A two-dimensional electron and a repulsive charge in a magnetic field and a parabolic dot: moment bounds

In effective atomic units H = ½(p + A)² + 2r² + 1/r in the continuum plane, with A_φ = 1.5r and no spin. Enclose E, the lowest level that goes as e^(imφ) with m = −1.

Bounds are rounded outwards (lower ones down, upper ones up). Gaps and percentages come from the printed numbers.

The radial potential is 0.5/r² + 1/r − 1.5 + 3.125r². Without the charge, the lowest radial function is g = r exp(−1.25r²), at 3.5. Write E = 3.5 − b. Then b < 0, and g as a trial gives b ≥ −1.41 > −2.5.

The true radial function ψ is positive, so μⱼ = ∫rʲgψ dr are moments of a positive measure. Testing the equation against rʲg gives (b + 2.5j)μⱼ₊₁ = −μⱼ + ½j(j + 2)μⱼ₋₁. From μ₀ = 1,
  μ₁ = −1/b
  μ₂ = (−μ₁ + (3/2)μ₀)/(b + 2.5) = (2 + 3b)/[b(5 + 2b)]
  μ₃ = (−μ₂ + 4μ₁)/(b + 5) = (−22 − 11b)/[b(5 + 2b)(5 + b)]
  μ₄ = (−μ₃ + (15/2)μ₂)/(b + 7.5) = (194 + 277b + 45b²)/[b(5 + 2b)(5 + b)(15 + 2b)]
  μ₅ = (−μ₄ + 12μ₃)/(b + 10) = (−4154 − 2785b − 309b²)/[b(5 + 2b)(5 + b)(15 + 2b)(10 + b)]
  μ₆ = (−μ₅ + (35/2)μ₄)/(b + 12.5) = (76208 + 109310b + 26063b² + 1575b³)/[b(5 + 2b)(5 + b)(15 + 2b)(10 + b)(25 + 2b)]

So every Hankel determinant of the moments is positive. Each is cleared of positive factors here, and solved within the interval left so far.
  μ₀μ₂ − μ₁²: −5 + 3b² > 0, so b ≤ −1.2909.
  μ₁μ₃ − μ₂²: 90 + 35b − 35b² − 9b³ > 0, so b ≥ −1.3638.
  3×3, from μ₀ to μ₄: −5750 + 10375b + 18750b² + 150b³ − 7080b⁴ − 2414b⁵ − 216b⁶ > 0, so b ≤ −1.3386.
  3×3, from μ₁ to μ₅: 7476500 + 10311000b + 2182075b² − 3177750b³ − 2365080b⁴ − 658642b⁵ − 81290b⁶ − 3672b⁷ > 0, so b ≥ −1.3414.
  4×4, from μ₀ to μ₆: 107026812500 + 232971437500b + 80266853125b² − 166088162500b³ − 161645257500b⁴ − 25754113000b⁵ + 32306984000b⁶ + 21960987800b⁷ + 6559358400b⁸ + 1108653360b⁹ + 109067532b¹⁰ + 5814336b¹¹ + 129600b¹² > 0, so b ≤ −1.3403.

To illustrate, take b a little off the final result. At b = −1.35, μ₁ to μ₅ are 0.740741, 0.660225, 0.630887, 0.702570 and 0.793997, and the matrix from μ₁ has pivots 0.741, 0.0424 and −0.21. At b = −1.33, μ₁ to μ₄ are 0.751880, 0.639419, 0.645259 and 0.672672, and the matrix from μ₀ has pivots 1.00, 0.0741 and −0.10. So both are excluded.

Exact root isolation continues this, with abs(b) taken at the last upper bound:
last moment | degree in b | b ≥ | b ≤ | gap/abs(b) | seconds
μ₂ | 2 | −1.41 | −1.29 | 0.090 | <0.001
μ₃ | 3 | −1.364 | −1.290 | 0.055 | 0.001
μ₄ | 6 | −1.364 | −1.338 | 0.019 | 0.003
μ₅ | 7 | −1.3414 | −1.3386 | 0.0021 | 0.003
μ₆ | 12 | −1.3414 | −1.3403 | 8.2e-4 | 0.006
μ₇ | 14 | −1.34047 | −1.34031 | 1.2e-4 | 0.008
μ₈ | 20 | −1.340461 | −1.340408 | 4.0e-5 | 0.02
μ₉ | 22 | −1.3404172 | −1.3404087 | 6.3e-6 | 0.02
μ₁₀ | 30 | −1.3404172 | −1.3404141 | 2.3e-6 | 0.04
μ₁₁ | 33 | −1.34041469 | −1.34041415 | 4.0e-7 | 0.05
So 4.84041415 ≤ E ≤ 4.84041469. First-order theory gives b ≈ −√2.5·Γ(3/2)/Γ(2) ≈ −1.4012, which overstates the repulsion by 4.5%.